Eight bosons on Haldane's sphere at 2l = 29 with gate-screened repulsion

N = 8 bosons share the 30 orbitals of one Landau level on a sphere, a finite shell with l = 29/2. That is one flux quantum above the value 2l = 4 N − 4 of Laughlin's ν = 1/4 state. With n_m the number of pairs of angular momentum 2l − m (m even), and Haldane's pseudopotentials V_m as coefficients,
H = 0.5301 n₀ + 0.072 n₂ + 0.0319 n₄ + 0.0193 n₆ + 0.0136 n₈ + 0.0104 n₁₀ + 0.0085 n₁₂ + 0.0073 n₁₄ + 0.0064 n₁₆ + 0.0058 n₁₈ + 0.0053 n₂₀ + 0.005 n₂₂ + 0.0048 n₂₄ + 0.0046 n₂₆ + 0.0045 n₂₈.
These are the rounded values for 1/r − 1/√(r² + 4) (in units of e²/εℓ) in the n = 0 Landau level, with r the chord in magnetic lengths ℓ and radius √(29/2). There is no neutralizing background. Bound the ground-state energy E.

Bounds are rounded outwards (lower ones down, upper ones up), and the certificate's constant down. Gaps come from the printed numbers, and the shares of the excess are rounded to sum to 100%.

The 15 numbers n_m ≥ 0 sum to 28. Spread evenly over the pair states they give 2.400, the mean energy of all 3.9×10⁷ states. The occupations 100000200000002000000002000001 of the L_z orbitals give E ≤ 1.160. An unrestricted condensate (0.4 s) gives E ≤ 1.750. The best vector in 556,834 occupation states (150 s) gives E ≤ 0.428. Gaps to the best upper bound are given as shares of the 1.972 gained below that mean.

Minimizing ⟨H⟩ over mean n_m, under conditions that every state obeys, bounds E from below. The rank-k density multipole has the square G_k = 8 + 2 Σ R_k(m) n_m ≥ 0, where the 6j symbol in R_k(m) = 30(−1)^m{29/2 29/2 29−m; 29/2 29/2 k} makes it a polynomial in x = (29 − m)(30 − m)/449.5 − 1: R₁ = x, R₂ = (2697 x² + 6 x − 899)/1792.
With G₁ alone, the minimum 0.296 has n₈ = 74/41 and n₁₀ ≈ 26.20, where R₁ ≈ 0.028, −0.155 and G₁ = 0. Dually, with rounded multipliers, every V_m ≥ 0.0131 + 0.0175 R₁, and Σ R_k n_m ≥ −4, so E ≥ 28·0.0131 − 4·0.0175 ≥ 0.296.
With G₁ and G₂ alone, the minimum 0.370 has n₆ ≈ 8.32, n₈ ≈ 13.38 and n₂₈ ≈ 6.30, where R₂ ≈ −0.423, −0.500, 0.987 and G₁ = G₂ = 0. Dually, again with rounded multipliers, every V_m ≥ 0.0182 + 0.0243 R₁ + 0.0106 R₂, so E ≥ 28·0.0182 − 4·0.0349 ≥ 0.370.
With G₁, …, G₃ alone, the minimum 0.394 has n₄ ≈ 0.256, n₆ ≈ 16.78, n₁₈ ≈ 8.92 and n₂₀ ≈ 2.05, where R₃ ≈ −0.452, −0.320, 0.183, −0.075 and G₁ = G₂ = G₃ = 0.
With G₁, …, G₈ alone, the minimum 0.396 has n₄ ≈ 0.768, n₆ ≈ 15.70, n₁₂ ≈ 1.57, n₁₈ ≈ 5.77 and n₂₀ ≈ 4.19, where R₇ ≈ 0.180, −0.289, 0.223, −0.155, 0.225 and G₁ = G₂ = G₃ = G₇ = 0.
Each row gives the bound, and the multipole that its minimum violates most, both from unrounded n_m.
conditions | E ≥ | gap | worst multipole | time
G_k, k ≤ 1 | 0.296 | 6.7% | G₂ = −18 | <1 ms
G_k, k ≤ 2 | 0.370 | 2.9% | G₃ = −11 | <1 ms
G_k, k ≤ 3 | 0.394 | 1.7% | G₇ = −3.4 | <1 ms
G_k, k ≤ 4 | 0.394 | 1.7% | G₇ = −3.4 | <1 ms
G_k, k ≤ 5 | 0.394 | 1.7% | G₇ = −3.4 | <1 ms
G_k, k ≤ 6 | 0.394 | 1.7% | G₇ = −3.4 | 1 ms
G_k, k ≤ 8 | 0.396 | 1.6% | G₁₂ = −0.91 | 2 ms
G_k, k ≤ 10 | 0.396 | 1.6% | G₁₂ = −0.91 | 2 ms
G_k, k ≤ 12 | 0.396 | 1.6% | all ≥ 0 | 4 ms
Onsager's choice, subtracting the potential's own multipole expansion, gives −1.502 (gap 98%).

A rounded certificate for the full linear program subtracts
0.0185 G₁ + 0.0119 G₂ + 0.0049 G₃ + 0.0006 G₇
from H, leaving the constant −0.28720 and pair energies ≥ 0.02438. So E ≥ 28·0.02438 − 0.28720 ≥ 0.395. The best trial state's excess of 0.033 over that sits, by unrounded values, in G₃ (34%), G₂ (19%), G₇ (15%), n₈ (7%), G₁ (5%) and n₂₄ (4%), with the other 16% in smaller terms. The unrounded certificate, which isn't printed, proves the stronger 0.396.

In all, 0.396 ≤ E ≤ 0.428, with the lower bound from the unrounded certificate.

The mean n_m for m ≤ 18 at each optimum, and the structure factor from all the unrounded n_m (uncertified):
m | x | spread evenly | linear program | best trial
0 | 0.94 | 3.55 | 0 | 0.00
2 | 0.68 | 3.31 | 0 | 0.05
4 | 0.45 | 3.07 | 0.76 | 5.78
6 | 0.23 | 2.83 | 15.73 | 5.17
8 | 0.03 | 2.59 | 0 | 3.28
10 | −0.15 | 2.35 | 0 | 2.16
12 | −0.32 | 2.11 | 1.18 | 1.79
14 | −0.47 | 1.87 | 0.70 | 1.79
16 | −0.60 | 1.63 | 0 | 1.90
18 | −0.71 | 1.38 | 5.09 | 1.90
G_k/8 for k = 1, …, 12, linear program: 0, 0, 0, 0.85, 3.19, 0.62, 0, 0.57, 0.93, 2.54, 1.15, 0.
Best trial: 0.01, 0.06, 0.28, 1.02, 1.72, 1.22, 0.95, 0.78, 0.78, 0.88, 0.99, 1.12.

Adding ⟨H⟩ ≤ 0.428 and extremizing each quantity proves that every ground state has ⟨n₀⟩ ≤ 0.08, ⟨n₂⟩ ≤ 1.17, ⟨G₅⟩ ≤ 26.65 and G₁ ≤ 1.70. As L(L + 1) = 224.75 G₁, its angular momentum is L ≤ 19, out of a possible 116.